Order of two Bloch levels at Γ in a rectangular lattice with plane group pg

A particle in the infinite continuum has H = −∇² + V, with

V = −0.4 C₁ + 0.5 C₂ + 0.5 C₃ + 0.5 C₄
C₁ = cos x
C₂ = sin x sin y
C₃ = sin x cos y
C₄ = sin 2x sin y

The coordinates are the phases bᵢ·r of the cell's reciprocal basis, so ∇² = ∂x² + 2∂y², with energies in units of ħ²b₁²/2m. Reciprocal vectors G = (h, j) have integer entries, and |G|² = h² + 2j².

At Bloch vector k = (0, 0), sector A is even under (x, y) → (−x, y + π). Sector B is odd under (−x, y + π). Bound their lowest levels, E_A and E_B, and Δ = E_B − E_A.

Bounds are rounded outwards (lower ones down, upper ones up). Percentages, and bounds on Δ for this V, come from the printed numbers.

Term by term V ≥ −(0.4×1 + 0.5×1 + 0.5×1 + 0.5×1) = −1.9, and subdividing the cell proves V ≥ v = −1.22.

Sector A has symmetrized waves of kinetic energy 0, 1, 3, …, of which eight are needed.

function | kinetic energy t | mean square
f₁ = 1 | 0 | 1
f₂ = cos x | 1 | 1/2
f₃ = sin x sin y | 3 | 1/4
f₄ = sin x cos y | 3 | 1/4
f₅ = cos 2x | 4 | 1/2
f₆ = sin 2x sin y | 6 | 1/4
f₇ = sin 2x cos y | 6 | 1/4
f₈ = sin 3x sin y | 11 | 1/4

C₁f₁ = f₂
C₂f₁ = f₃
C₃f₁ = f₄
C₄f₁ = f₆
Vf₁ = −0.4 f₂ + 0.5 f₃ + 0.5 f₄ + 0.5 f₆
C₁f₂ = (1/2) f₁ + (1/2) f₅
C₂f₂ = (1/2) f₆
C₃f₂ = (1/2) f₇
C₄f₂ = (1/2) f₃ + (1/2) f₈
Vf₂ = −0.2 f₁ + 0.25 f₃ − 0.2 f₅ + 0.25 f₆ + 0.25 f₇ + 0.25 f₈

So f₁ has energy θ = 0, and squared couplings (after normalization) w₂ = 0.4²/2 = 0.08, w₃ = 0.5²/4 = 0.0625, w₄ = 0.5²/4 = 0.0625 and w₆ = 0.5²/4 = 0.0625. Orthogonal to f₁ and f₂, H ≥ t + v ≥ 3 − 1.22 = 1.78. So E = −0.166 is a lower bound if the Schur complement of H − E on f₁ and f₂ is nonnegative. Each other function lowers that by at most the product of its couplings over t + v − E, which leaves [[a, b], [b, c]], with
a = 0.166 − 0.125/1.946 − 0.0625/4.946 ≥ 0.0891
c = 0.583 − 0.015625/1.946 − 0.02/2.946 − 0.03125/4.946 − 0.015625/9.946 ≥ 0.5602
|b| = |−0.2 − 0.03125/1.946 − 0.03125/4.946| ≤ 0.2224
As a > 0 and ac ≥ b², E_A ≥ −0.166. From above, f₁ + u f₂ has energy (−0.4 u + 0.5 u²)/(1 + 0.5 u²), and u = 0.37 gives E_A ≤ −0.074.

Sector B starts at t = 1, 2, 2, …, of which twelve are needed.

function | t | mean square
g₁ = sin x | 1 | 1/2
g₂ = cos y | 2 | 1/2
g₃ = sin y | 2 | 1/2
g₄ = cos x cos y | 3 | 1/4
g₅ = cos x sin y | 3 | 1/4
g₆ = sin 2x | 4 | 1/2
g₇ = cos 2x cos y | 6 | 1/4
g₈ = cos 2x sin y | 6 | 1/4
g₉ = sin x sin 2y | 9 | 1/4
g₁₀ = sin x cos 2y | 9 | 1/4
g₁₁ = cos 3x sin y | 11 | 1/4
g₁₂ = sin 2x sin 2y | 12 | 1/4

C₁g₁ = (1/2) g₆
C₂g₁ = (1/2) g₃ − (1/2) g₈
C₃g₁ = (1/2) g₂ − (1/2) g₇
C₄g₁ = (1/2) g₅ − (1/2) g₁₁
Vg₁ = 0.25 g₂ + 0.25 g₃ + 0.25 g₅ − 0.2 g₆ − 0.25 g₇ − 0.25 g₈ − 0.25 g₁₁
C₁g₂ = g₄
C₂g₂ = (1/2) g₉
C₃g₂ = (1/2) g₁ + (1/2) g₁₀
C₄g₂ = (1/2) g₁₂
Vg₂ = 0.25 g₁ − 0.4 g₄ + 0.25 g₉ + 0.25 g₁₀ + 0.25 g₁₂

Here θ = 1, and w₂ = 0.25² = 0.0625, w₃ = 0.25² = 0.0625, w₅ = 0.25²/2 = 0.03125, w₆ = 0.2² = 0.04, w₇ = 0.25²/2 = 0.03125, w₈ = 0.25²/2 = 0.03125 and w₁₁ = 0.25²/2 = 0.03125. Keeping g₁ and g₂, with E = 0.579 below 2 − 1.22:
a = 0.421 − 0.0625/0.201 − 0.03125/1.201 − 0.04/2.201 − 0.0625/4.201 − 0.03125/9.201 ≥ 0.0475
c = 1.421 − 0.08/1.201 − 0.0625/7.201 − 0.03125/10.201 ≥ 1.3426
b = 0.25
As a > 0 and ac ≥ b², E_B ≥ 0.579. From above, g₁ + u g₂ has energy (1 + 0.5 u + 2 u²)/(1 + u²), and u = −0.24 gives E_B ≤ 0.941.

So far 0.653 ≤ Δ ≤ 1.107, which already puts A lower. Now let P project on a sector's n functions of least kinetic energy, listed above or not. Ritz's upper bound ignores the rest. Schur's lower bound keeps the couplings to them, but lowers V to −1.22 among them. Aronszajn's lowers W = V + 1.22 ≥ 0 to WP(PWP)⁻¹PW, and also bounds the second level, which Temple's inequality needs.

sector | n | Ritz (upper) | Schur | Aronszajn | Temple | (upper − best lower)/splitting | time
A | 1 | 0.00 | −0.44 | −0.39 | −1.85 | 41% | 3 ms
A | 4 | −0.119 | −0.140 | −0.139 | −0.207 | 2.1% | 3 ms
A | 9 | −0.13551 | −0.13610 | −0.13609 | −0.14041 | 0.060% | 3 ms
A | 21 | −0.1360318 | −0.1360346 | −0.1360346 | −0.1360845 | 0.00029% | 4 ms
B | 1 | 1.00 | 0.49 | 0.57 | no bound | 45% | 3 ms
B | 3 | 0.888 | 0.778 | 0.794 | 0.604 | 9.8% | 3 ms
B | 8 | 0.8284 | 0.8224 | 0.8225 | 0.7807 | 0.62% | 3 ms
B | 18 | 0.823098 | 0.823064 | 0.823065 | 0.822590 | 0.0034% | 4 ms
B | 42 | 0.82306702 | 0.82306701 | 0.82306701 | 0.82306693 | 1.0×10⁻⁶% | 6 ms

Hence 0.95909881 ≤ Δ ≤ 0.95910162, and A is lower. Among all the levels at this k (uncertified), E_A is band 1 and E_B is band 2.

First-order perturbation theory gives Δ = 1. Second order gives 0 − 0.08/1 − 0.125/3 − 0.0625/6 ≈ −0.13208 for A, which is provably too high, by about 0.41% of |Δ|. For B it gives 1 − 0.125/1 − 0.03125/2 − 0.04/3 − 0.0625/5 − 0.03125/10 ≈ 0.83042, which is provably too high, by about 0.77% of |Δ|.

By Hellmann–Feynman, ⟨C⟩ is a level's slope in that term's amplitude. Every term has mean 0 in f₁ and g₁. The means in the converged states are uncertified, and the last column is proved.

term | mean in state A | in state B | Δ without the term
C₁ | 0.36 | 0.13 | [0.909, 0.910]
C₂ | −0.10 | −0.26 | [1.00, 1.01]
C₃ | −0.08 | −0.22 | [0.997, 0.998]
C₄ | −0.07 | −0.11 | [0.973, 0.974]